Temple's bound for an excited level of LiH₇⁹⁺ as a piece of the diamond lattice

Nuclei 1–8, of charges 1, 1, 1, 1, 3, 1, 1, 1, are fixed at (0,2,2), (1,1,1), (1,3,3), (2,0,2), (2,2,0), (3,1,3), (3,3,1) and (4,4,0), in units of 0.8/√3. An electron in ℝ³, at distances r₁, …, r₈ from them, has H = −½Δ − 1/r₁ − 1/r₂ − 1/r₃ − 1/r₄ − 3/r₅ − 1/r₆ − 1/r₇ − 1/r₈ in atomic units. We enclose the lowest level E that transforms like x−y under Cs, about the centroid, from a trial function's mean ⟨H⟩ and variance σ².

Bounds are rounded outwards (lower ones down, upper ones up), and gaps come from the printed numbers. Each basis's ⟨H⟩ and Eckart's numerator are rounded up, and ρ and Eckart's denominator down.

The point group Cs makes the sites within {1,4} and {3,6} equivalent. The distances, which the sums use unrounded, are
site | to 1 | to 2 | to 3 | to 4 | to 5 | to 6 | to 7 | to 8 | others' charge/distance, summed
1 | 0 | 0.8 | 0.8 | 1.31 | 1.31 | 1.53 | 1.53 | 2.26 | 7.31
2 | 0.8 | 0 | 1.31 | 0.8 | 0.8 | 1.31 | 1.31 | 2.01 | 9.04
3 | 0.8 | 1.31 | 0 | 1.53 | 1.53 | 1.31 | 1.31 | 2.01 | 6.65
5 | 1.31 | 0.8 | 1.53 | 1.31 | 0 | 1.53 | 0.8 | 1.31 | 6.10
7 | 1.53 | 1.31 | 1.31 | 1.53 | 0.8 | 1.31 | 0 | 0.8 | 8.60
8 | 2.26 | 2.01 | 2.01 | 2.26 | 1.31 | 2.01 | 0.8 | 0 | 5.92

All trial functions below have E's symmetry. If ρ is at most the next level of that symmetry, then ⟨(H−E)(H−ρ)⟩ ≥ 0, so E ≥ ⟨H⟩ − σ²/(ρ − ⟨H⟩) once ⟨H⟩ < ρ. Birman–Schwinger with N Sturmian shells on each of the 8 sites and a bounded tail certifies these floors under the first three such levels:
N | lowest | second | third | time
2 | −8.60 | −7.77 | −7.48 | 30 ms
4 | −6.71 | −5.11 | −4.65 | 60 ms
6 | −6.62 | −4.92 | −4.50 | 0.2 s
8 | −6.61 | −4.90 | −4.48 | 0.8 s
10 | −6.600 | −4.885 | −4.472 | 4.0 s
So take ρ = −4.89.

As a first trial function u, add up
5e^(−0.6rᵢ²) + 10e^(−3rᵢ²) + e^(−20rᵢ²) for i = 1, and its negative for i = 4;
2e^(−0.6rᵢ²) + 7e^(−3rᵢ²) + e^(−20rᵢ²) for i = 3, and its negative for i = 6.
With T = −½Δ and V = T − H, normalized u has ⟨T⟩ = 2.52, ⟨V⟩ = 8.55, ‖Tu‖² = 11.95, 2⟨Tu,Vu⟩ = 53.81 and ⟨V²⟩ = 80.63. So ⟨H⟩ is in [−6.04, −6.03] and σ² = ‖Hu‖² − ⟨H⟩² ≈ 11.95 − 53.81 + 80.63 − 36.48, from unrounded integrals, is at most 2.30, which gives E ≥ −6.04 − 2.30/1.14 ≥ −8.06.

Now give each site Gaussians with exponents 0.06×2.5ʲ, j = 0–32 for s, 0–16 for p, 0–7 for d and 2–5 for f, and keep their combinations of that symmetry; the interval integrals take 55 s. Temple uses the Ritz vector, and Lehmann's bound is Temple's maximized over the basis, which grows in j or in angular momentum, whichever gives the smaller σ². The split is the percentage of σ² within 0.05 of a site, from 0.05 to 0.5, and beyond 0.5 (uncertified).
basis | size | ⟨H⟩ | σ² ≤ | split | Temple | Lehmann | its gap/(−E)
s, j≤4 | 10 | −6.071 | 2.63 | 26/44/30 | −8.30 | −8.16 | 32%
sp, j≤4 | 60 | −6.556 | 1.38 | 32/53/15 | −7.39 | −7.10 | 8.2%
sp, j≤7 | 96 | −6.579 | 0.577 | 58/18/24 | −6.93 | −6.77 | 2.9%
sp, j≤11 | 144 | −6.580 | 0.282 | 25/26/49 | −6.75 | −6.71 | 2.0%
spd, j≤11 | 288 | −6.5962 | 0.0694 | 91/4/5 | −6.637 | −6.611 | 0.22%
spd, j≤16 | 348 | −6.59628 | 0.0133 | 51/22/27 | −6.6041 | −6.6018 | 0.084%
spdf, j≤16 | 452 | −6.59646 | 0.00661 | 97/1/2 | −6.6004 | −6.5995 | 0.046%
spdf, j≤21 | 462 | −6.596468 | 0.000866 | 76/10/14 | −6.59698 | −6.59694 | 0.0072%
spdf, j≤26 | 472 | −6.596468 | 0.000286 | 26/30/44 | −6.59664 | −6.59661 | 0.0022%
spdf, j≤32 | 484 | −6.596468 | 0.000225 | 6/38/56 | −6.59660 | −6.59658 | 0.0017%
In the last row Temple's bound is 0.000225/1.71 ≈ 0.00013 under ⟨H⟩, and beats the Sturmian floor −6.600.

Raising the top exponent from 139698 to 1.4×10⁷ divides σ² by 7.6 and lifts Temple's bound by 0.0034, while the unrounded ⟨H⟩ moves by 2×10⁻⁹. A missing cusp costs variance in proportion to (charge × ψ)² at the site. The best ψ has |ψ| = 0.65 at {1,4}, |ψ| < 0.0001 at {2}, |ψ| = 0.49 at {3,6}, |ψ| < 0.0001 at {5}, |ψ| < 0.0001 at {7} and |ψ| < 0.0001 at {8}, which, counting every site, predicts shares of 64%, <1%, 36%, <1%, <1% and <1%; within 0.05 of the sites, the row spdf, j≤16 has 64%, <1%, 36%, <1%, <1% and <1%. In the row spd, j≤11, Lehmann's vector cuts Temple's error, measured from −6.596468, 2.8-fold although only 61% of it is the wanted state; 39% is the last row's second Ritz state, at −4.88.

Leaving out some of the 484 functions moves the two unrounded bounds as follows:
left out | ⟨H⟩ rises by | Lehmann falls by
j>11 | 1.6×10⁻⁶ | 0.011
exponents up to 0.15 | 7.1×10⁻⁷ | 2.3×10⁻⁶
p | 0.0080 | 0.020
d | 0.0021 | 0.021
f | 0.00018 | 0.0023
those on {1,4} | 0.0091 | 0.025
those on {2} | 0.00018 | 0.0055
those on {3,6} | 0.0063 | 0.013
those on {5} | 0.0049 | 0.0099
those on {7} | 0.00032 | 0.0032
those on {8} | 7.3×10⁻⁶ | 0.00013

The second level's floor from N = 2, −7.77, is under E itself and can't serve as ρ. With ρ = −5.11 from N = 4, Temple's last gap would be 0.00015 in place of 0.00013. Lehmann's method with two levels under ρ = −4.48 gives E ≥ −6.59656. Its floor for the second level of this symmetry, with the second Ritz value, puts that level in [−4.88035, −4.87984], which is [1.71611, 1.71672] above E. By Eckart's inequality, at most (⟨H⟩ − E)/(ρ − E) ≤ 9.2×10⁻⁵/1.70 ≤ 5.5×10⁻⁵ of the last Ritz vector's squared norm lies outside the true state. Altogether −6.59656 ≤ E ≤ −6.596468.